The electron repulsion of 1,2,5-thiadiazole from density matrices under an energy cap

1,2,5-Thiadiazole, C₂H₂N₂S, is the planar ring S–N–CH–CH–N, numbered 1 to 5 in that order. The ring atoms lie on a circle in the yz plane, with z pointing from its centre to S1 and numbers increasing from +z towards +y, and outside bonds are radial. Its bonds, and their symmetric copies, are S1–N2 = 1.66, N2–C3 = 1.31, C3–C4 = 1.44 and C–H = 1.09 Å. Ĥ is the Coulomb Hamiltonian of 6 π electrons (38 more are frozen) in 5 orbitals: π₁² π₂² π₃² of Hartree–Fock (RHF) in cc-pVDZ, and the 2 virtual π combinations closest to the STO-3G space. Its rounded integrals define a finite-basis problem, not the continuum one. Energies are in mEh, with totals counted from E(RHF) = −583.302 Eh. The Fock levels are π₁ −596 (26% on S1), π₂ −428 (38% each on N2 and N5), π₃ −369 (59% on S1), π₄ 160 (29% each on N2 and N5) and π₅ 312 (38% each on C3 and C4). Percentages are uncertified weights of orbitals on atoms and, below, of vectors in excitations i → a of the RHF determinant (only the largest are listed).

ψ is the lowest of 28 ¹A₁ states (in C₂v), and A is the electron repulsion, Σ1/r_ij over pairs of the 6 active electrons (in Eh). Operators are projected on these states. Enclose ⟨A⟩ in ψ by semidefinite programs over the 106 elements of the one- and two-electron density matrices, given the electron number N, the spin S and an upper bound U on the energy. Bounds are rounded outwards. Widths are taken from the printed bounds; other table entries, intermediate steps and diagnostics use unrounded values.

On the ¹A₁ states, verified factorizations give A₋ = 4.11 ≤ A ≤ A₊ = 5.54. Every state has ⟨O†O⟩ ≥ 0 for O ~ aa (D), a†a† (Q) and a†a (G), and ⟨O†O + OO†⟩ ≥ 0 for aaa (T1) and a†aa (T2). For O ~ a†a that keep its spin and spatial symmetry, the eigenstate ψ also obeys 4 Brillouin equations ⟨[Ĥ, O]⟩ = 0 (B) and, being the lowest, stability, ⟨[O†, [Ĥ, O]]⟩ ≥ 0 (St). So ⟨A⟩ lies between the extremes of A over all density matrices that pass these tests and have ⟨Ĥ⟩ ≤ U; no gap is needed. With U = −55.97, from full CI, verified dual solutions give these intervals, whose widths are in units of 0.106, the distance from RHF's 4.410 to the uncertified true 4.304:
conditions | largest block | seconds | energy ≥ | ⟨A⟩ | width
D and occupations ≤ 2 | 9 | 0.16 | −1126 | [3.08, 4.38] | 12
DQ | 9 | 0.17 | −99 | [4.05, 4.36] | 2.9
DQG | 13 | 0.27 | −59.0 | [4.273, 4.327] | 0.51
DQG + B | 13 | 0.27 | −59.0 | [4.276, 4.323] | 0.44
DQG + T1 + T2 | 63 | 1.8 | −55.977 | [4.3032, 4.3057] | 0.024
DQG + T1 + T2 + B | 63 | 1.8 | −55.977 | [4.3033, 4.3055] | 0.021

B removes 13% of the DQG width. It cannot raise the energy bound, since the relaxed set is closed under orbital rotations. T1 and T2 take the distance from that bound to U from 3.03 to 0.007, for which a square-root law predicts a width of 0.054×√(0.007/3.03) ≈ 0.0026; it is 0.0025. Keeping occupations between 0 and 2, DQG + B gives [4.271, 4.326] without D, [4.244, 4.334] without Q and [4.06, 4.35] without G.

On states of this N and S, with the squares O†O sorted by O's spin, the DQG certificates read, with rounded multipliers, A − 4.273 ⪰ 0.00417(U − Ĥ) + squares, whose mean in ψ includes 32% from singlet G, 26% from triplet G and 23% from singlet Q; and 4.327 − A ⪰ 0.00469(U − Ĥ) + squares, whose mean in ψ includes 30% from triplet G, 26% from singlet G and 20% from singlet Q. DQG's extreme one-electron density matrices (uncertified) differ most in:
element | at the minimum | in ψ | at the maximum
π₂–π₅ | 0.052 | 0.019 | −0.024
π₄ | 0.135 | 0.093 | 0.065
π₂ | 1.872 | 1.914 | 1.942
π₁–π₄ | 0.043 | 0.014 | −0.020
The minimum has |⟨[Ĥ, O]⟩| = 45 for the rotation of π₂ into π₅, and a violated doublet T2 condition, led by a†(π₂) a(π₄) a(π₃). The maximum has |⟨[Ĥ, O]⟩| = 50 for the rotation of π₂ into π₅, and a violated doublet T2 condition, led by a†(π₂) a(π₃) a(π₄).

Looser caps give these intervals, beside the extremes over genuine states under the same cap:
cap U | all ¹A₁ states (uncertified) | DQG | DQG + B | DQG + B + St
none | – | [4.11, A₊] | [4.16, 5.47] | [4.16, 4.95]
0 (RHF) | [4.20, 4.43] | [4.19, 4.43] | [4.21, 4.42] | [4.21, 4.42]
−54.1 (CISD) | [4.284, 4.326] | [4.266, 4.334] | [4.270, 4.329] | [4.270, 4.329]
−55.97 (full CI) | [4.3036, 4.3053] | [4.273, 4.327] | [4.276, 4.323] | [4.276, 4.323]

With no cap, B and St leave 55% of DQG's interval, and B alone 92%. The RHF value, 4.41004, is first excluded by D and occupations ≤ 2, and DQG + T1 + T2 + B proves that correlation in this space lowers ⟨A⟩ by 0.1045 to 0.1068 Eh.